Classical Heisenberg spins on the centred rectangular lattice, with J₁, J₂, J₃, J₅ and J₆

The infinite centred rectangular lattice consists of the integer points (x, y) with x + y even, with metric R² = x² + 2y². Each site has a classical unit vector S in three dimensions, and H = Σ J Sᵢ·Sⱼ, counting each pair once, with couplings labelled by symmetry class.

class | R² | example | pairs per site
1 | 3 | (0,0) to (1,1) | 2
2 | 4 | (0,0) to (2,0) | 1
3 | 8 | (0,0) to (0,2) | 1
5 | 12 | (0,0) to (2,2) | 2
6 | 16 | (0,0) to (4,0) | 1

Bound the ground-state energy per site, E₀, for (J₁, J₂, J₃, J₅, J₆) = (8, 3, 5, −3, 8), (−20, −6, 1, 7, 3), (20, 14, 17, −20, 9) and (6, −3, −2, 1, 1).

Decimal bounds are rounded outwards (lower ones down, upper ones up). The field that saturates the spins is rounded up, and gaps come from the printed bounds.

The Luttinger–Tisza method relaxes |S| = 1 on every site to ⟨|S|²⟩ = 1 on average. The energy is then a quadratic form in Fourier modes, so E₀ ≥ min λ(k), where λ is Λ = ½ Σ J e^(ik·r), summed over the separations r. Here k·r = ux + vy.
Λ = 2J₁ cos u cos v + J₂ cos 2u + J₃ cos 2v + 2J₅ cos 2u cos 2v + J₆ cos 4u

Symmetric points of the zone give:
k₁ = (0°, 0°): 2J₁ + J₂ + J₃ + 2J₅ + J₆
k₂ = (90°, 90°): 2J₅ + J₆ − J₂ − J₃
k₃ = (0°, 180°): J₂ + J₃ + 2J₅ + J₆ − 2J₁

For (8, 3, 5, −3, 8), in terms of each class's mean C = ⟨Sᵢ·Sⱼ⟩, the energy per site is E = 16C₁ + 3C₂ + 5C₃ − 6C₅ + 8C₆ ≥ −38. A squared sum of the spins a, b, c, … of a cluster is never negative, and averaging it over the cluster's symmetry images constrains these means. Brackets give the classes of its pairs. Elaborate squares can do better than simple ones, but are listed only where they match the best bound from λ.
On the 4-site cluster a (−2,0), b (0,0), c (2,0), d (0,2) [ab, bc in class 2; bd in 3; ad, cd in 5; ac in 6], ⟨|b + d − a − c|²⟩ = 4 − 4C₂ + 2C₃ − 4C₅ + 2C₆, so L₁ = 2 − 2C₂ + C₃ − 2C₅ + C₆ ≥ 0.
On the rhombus a (1,−1), b (0,0), c (2,0), d (1,1) [ab, ac, bd, cd in 1; bc in 2; ad in 3], ⟨|a + b + c + d|²⟩ = 4 + 8C₁ + 2C₂ + 2C₃, so L₂ = 2 + 4C₁ + C₂ + C₃ ≥ 0.
On a (0,0), b (2,0), c (1,1), d (0,2), e (2,2) [ac, bc, cd, ce in 1; ab, de in 2; ad, be in 3; ae, bd in 5], L₃ = ⟨|a + b + c + d + e|²⟩ = 5 + 8C₁ + 4C₂ + 4C₃ + 4C₅ ≥ 0.
On (−2,0), (2,0), (0,2) [ac, bc in 5; ab in 6], L₄ = ⟨|a + b − c|²⟩ = 3 − 4C₅ + 2C₆ ≥ 0. So E + 109/6 = (2/3)L₁ + (11/3)L₂ + (1/6)L₃ + (4/3)L₄ + (14/3)(1 + C₆) ≥ 0.
In floating point, λ = 26, −6, −6 at the symmetric points. The least found is −16.3123, at k = (48.1°, 118.2°). A grid of N steps along each reciprocal period misses at most B(2π/N)²/8, where B sums bounds on Λ's second derivatives in those phases. With B = 120, the grids N = 8, 64, 8192 (refined only where needed, in interval arithmetic) have the least λ = −16, −16.2986, −16.3123, and so prove E₀ ≥ −25.3, −16.45, −16.3124.
Coplanar spins at azimuth k·r on the site at r, with k = (48.1°, 118.2°), all at polar angle 90° (as whenever none is given), have C = (−0.31558, −0.10800, −0.55339, 0.05977, −0.97667) and E ≤ −16.3122. So −16.3124 ≤ E₀ ≤ −16.3122. Relative to the size of the upper bound, the gaps were 133% (bonds), 11% (squares) and 0.0012% (Luttinger–Tisza, all from the grid and rounding). The lower bound used only ⟨|S|²⟩ = 1, so it holds for every mode. The uniform mode has eigenvalue 26, so at magnetization M, E ≥ −16.3124 + 42.3124M², and a field h ≥ 84.63, which adds −hM, saturates the spins.

For (−20, −6, 1, 7, 3), E = −40C₁ − 6C₂ + C₃ + 14C₅ + 3C₆ ≥ −64.
On (0,0), (1,1), (2,2) [ab, bc in 1; ac in 5], ⟨|2b − a − c|²⟩ = 6 − 8C₁ + 2C₅, so L₅ = 3 − 4C₁ + C₅ ≥ 0.
On (−2,0), (0,0), (2,0) [ab, bc in 2; ac in 6], ⟨|2b − a − c|²⟩ = 6 − 8C₂ + 2C₆, so L₆ = 3 − 4C₂ + C₆ ≥ 0.
On the sites of L₂, ⟨|b + c − a − d|²⟩ = 4 − 8C₁ + 2C₂ + 2C₃, so L₇ = 2 − 4C₁ + C₂ + C₃ ≥ 0.
On the sites of L₅, L₈ = ⟨|a − b + c|²⟩ = 3 − 4C₁ + 2C₅ ≥ 0.
On the sites of L₆, L₉ = ⟨|a − b + c|²⟩ = 3 − 4C₂ + 2C₆ ≥ 0. So E + 137/4 = 4L₅ + (1/2)L₆ + L₇ + 5L₈ + (5/4)L₉ ≥ 0.
Here λ = −28, 22, 52 at the symmetric points. A numerical search suggests the line k = (0, q). Along it, with t = cos q, λ = 30t² − 40t − 18, which is least at t = 2/3, where it is −94/3. The least found is −94/3, at k = (0°, 48.2°). With B = 134, the grids N = 8, 64, 8192 have the least λ = −31.2843, −31.3224, −31.3333, and so prove E₀ ≥ −41.7, −31.49, −31.3334.
Coplanar spins with k = (0°, 48.2°) have C = (0.666532, 1, −0.111469, −0.111469, 1) and E ≤ −31.3333. So −31.3334 ≤ E₀ ≤ −31.3333. The gaps were 104% (bonds), 9.3% (squares) and 0.00032% (Luttinger–Tisza, all from the grid and rounding).

For (20, 14, 17, −20, 9), E = 40C₁ + 14C₂ + 17C₃ − 40C₅ + 9C₆ ≥ −120.
On the sites of L₄, ⟨|a + b − 2c|²⟩ = 6 − 8C₅ + 2C₆, so L₁₀ = 3 − 4C₅ + C₆ ≥ 0. So E + 62 = 10L₂ + 9L₁₀ + 4(1 + C₂) + 7(1 + C₃) + 4(1 − C₅) ≥ 0.
Here λ = 40, −62, −40 at the symmetric points. The least found is −62, at k₂.
Collinear spins with k = (90°, 90°) have C = (0, −1, −1, 1, 1) and E = −62. So E₀ = −62. The gaps were 94% (bonds) and 0 (squares).

For (6, −3, −2, 1, 1), E = 12C₁ − 3C₂ − 2C₃ + 2C₅ + C₆ ≥ −20.
On the sites of L₅, ⟨|a + 2b + c|²⟩ = 6 + 8C₁ + 2C₅, so L₁₁ = 3 + 4C₁ + C₅ ≥ 0. So E + 14 = (3/4)L₆ + (1/4)L₁₀ + 3L₁₁ + 2(1 − C₃) ≥ 0.
Here λ = 10, 8, −14 at the symmetric points. The least found is −14, at k₃.
Collinear spins with k = (0°, 180°) have C = (−1, 1, 1, 1, 1) and E = −14. So E₀ = −14. The gaps were 43% (bonds) and 0 (squares).